Two protons and three neutrons in the 0f7/2 shell with a delta force: bounds on the lowest I = 3/2, T = 1/2 level

Two protons and three neutrons occupy one j = 7/2 orbit, a finite basis of 16 states, as in the simplest model of ⁴⁵Ti on a ⁴⁰Ca core. In MeV,
H = −2 n₀ − 2.1 n₁ − 0.48 n₂ − 0.99 n₃ − 0.23 n₄ − 0.94 n₅ − 0.12 n₆ − 1.63 n₇,
where n_J counts the pairs of angular momentum J = 0, …, 7 (isospin 1 for even J, 0 for odd). The pair energies are those of an attractive contact force whose spin-triplet strength is 2 times its singlet strength, scaled and rounded. Bound E, the lowest of the six levels with total spin I = 3/2 and isospin T = 1/2.

Bounds are rounded outwards (lower ones down, upper ones up), and the certificate's collected terms down. Gaps and percentages come from the printed numbers.

⟨H⟩ depends only on the mean n_J ≥ 0, so minimizing it under any conditions that every state obeys bounds E from below. There are 5·4/2 = 10 pairs, so E ≥ 10·(−2.1) = −21. Written as a sum over pairs, T² fixes Y = n₀ + n₂ + n₄ + n₆ at T(T + 1)/2 + 3·5·3/8 = 6. Likewise I² fixes X = 2 n₁ + 6 n₂ + 12 n₃ + 20 n₄ + 30 n₅ + 42 n₆ + 56 n₇ at I(I + 1) + 5·3·j(j + 1) = 15/4 + 945/4 = 240. These sum rules give −17.81, at n₀ = 118/21, n₆ = 8/21 and n₇ = 4.

The square of the rank-k multipole operator (k = 2, …, 7) can't be negative. Recoupled into pairs, it is G_k = 5 + 2 Σ R_k(J) n_J ≥ 0, with R_k(J) = −8(−1)^J{7/2 7/2 J; 7/2 7/2 k} (a 6j symbol). The isovector one (k ≥ 1) is G′_k = 15 + 2 (Σ_(J even) − 3 Σ_(J odd)) R_k(J) n_J ≥ 0. The SO(5) quasi-spin Casimir gives n₀ = [(5 − v)(17 − v)/4 + t(t + 1) − 3/4]/8 at seniority v and reduced isospin t. State counting allows (v, t) = (3, 3/2), (3, 1/2) and (5, 1/2), with n₀ = 5/4, 7/8 and 0, so n₀ ≤ 5/4.

Of these 14 inequalities the minimum violates six. Each step imposes the violated one that raises the bound most. Only the closest runners-up are named, and bounds come from the unrounded minima.
1. Imposing n₀ ≤ 5/4 gives E ≥ −11.41, at n₀ = 5/4, n₁ ≈ 0.231, n₂ = 19/4 and n₇ ≈ 3.77. In its place, G₇ (which was −6.2) would give −14.86, G₅ (which was −6.2) would give −15.03 and G₃ (which was −4.9) would give −15.08.
2. G′₁ = 15 − (126 n₀ − 354 n₁ + 102 n₂ − 234 n₃ + 46 n₄ − 18 n₅ − 42 n₆ + 294 n₇)/63 is −11.5 there. Imposing G′₁ ≥ 0 gives E ≥ −11.36, at n₀ = 5/4, n₁ ≈ 1.068, n₂ ≈ 3.495, n₆ ≈ 1.255 and n₇ ≈ 2.932. In its place, G₇ (which was −1.6) would give −11.38.
Now all 14 hold. For a certificate, subtract the conditions with rounded multipliers, collect terms, and give all 10 pairs the lowest coefficient:
H ≥ H − 1.46 (5/4 − n₀) − 0.0051 G′₁ − 1.62 (Y − 6) − 0.00968 (X − 240)
≥ 10.1417 − 2.1498 n₀ − 2.1481 n₁ − 2.1499 n₂ − 1.1252 n₃ − 2.0399 n₄ − 1.2319 n₅ − 2.1500 n₆ − 2.1483 n₇
≥ 10.1417 − 10·2.1500 ≥ −11.36.
Leaving out one group at a time, the linear program falls to −13.00 without seniority and to −11.38 without the G′_k, and can spare the even-rank G_k or the odd-rank G_k.

Trial states in this sector bound E from above. One of greatest G₂, with n_J ≈ 0.73, 0.78, 2.29, 0.56, 1.60, 0.81, 1.38, 1.85, gives E ≤ −9.06. The best I = 3/2, T = 1/2 vector in 128 determinants (50 ms), with n_J ≈ 1.11, 0.70, 1.38, 0.36, 2.86, 0.89, 0.65, 2.05, gives E ≤ −9.62. The best vector's excess of 1.74 MeV over −11.36 comes from the certificate's terms (multiplier times value in the unrounded state), led by 0.9181·0.891 for n₅ (47%), 1.0248·0.362 for n₃ (21%), 0.1101·2.86 for n₄ (18%) and 1.46·0.139 for (5/4 − n₀) (12%).

For O of the form a†a†a† (T1) or a†a†a (T2), the three-body terms of O†O + OO† ≥ 0 cancel, which leaves 37 matrix conditions on the n_J, of size ≤ 8. Step 2 violates nine, above all T2 at rank 9/2 and isospin 1/2. That one implies −27 n₀ + 123 n₁ − 24 n₂ + 175 n₃ + 10 n₄ + 69 n₅ + 35 n₆ − 48 n₇ ≥ 0, where step 2 has −83, and this cut alone gives −11.32. With all 37, a minimum (uncertified) has n_J ≈ 1.25, 1.38, 2.31, 0.00, 1.08, 0.09, 1.36, 2.54.
conditions | E ≥ | gap | time
sum rules | −17.81 | 320% | <1 ms
linear program | −11.36 | 68% | 1 ms
+ T1 | −11.36 | 68% | 20 ms
+ T2 | −11.13 | 59% | 50 ms
Gaps to the upper bound are shares of the 2.56 MeV of binding below −7.06, the mean energy of all T = 1/2 states. So −11.13 ≤ E ≤ −9.62 MeV, with the lower bound from the T2 row, whose own certificate isn't printed.

For 5 nucleons and I = 3/2, each isospin has its own value of Y, and so its own two lower bounds and upper bound:
T | levels | linear program | + T1, T2 | E ≤
1/2 | 6 | −11.36 | −11.13 | −9.62
3/2 | 4 | −8.37 | −8.23 | −6.61
5/2 | 1 | −3.25 | −3.14 | −2.85
This proves that T = 1/2 lies lowest, by at least 1.39 MeV.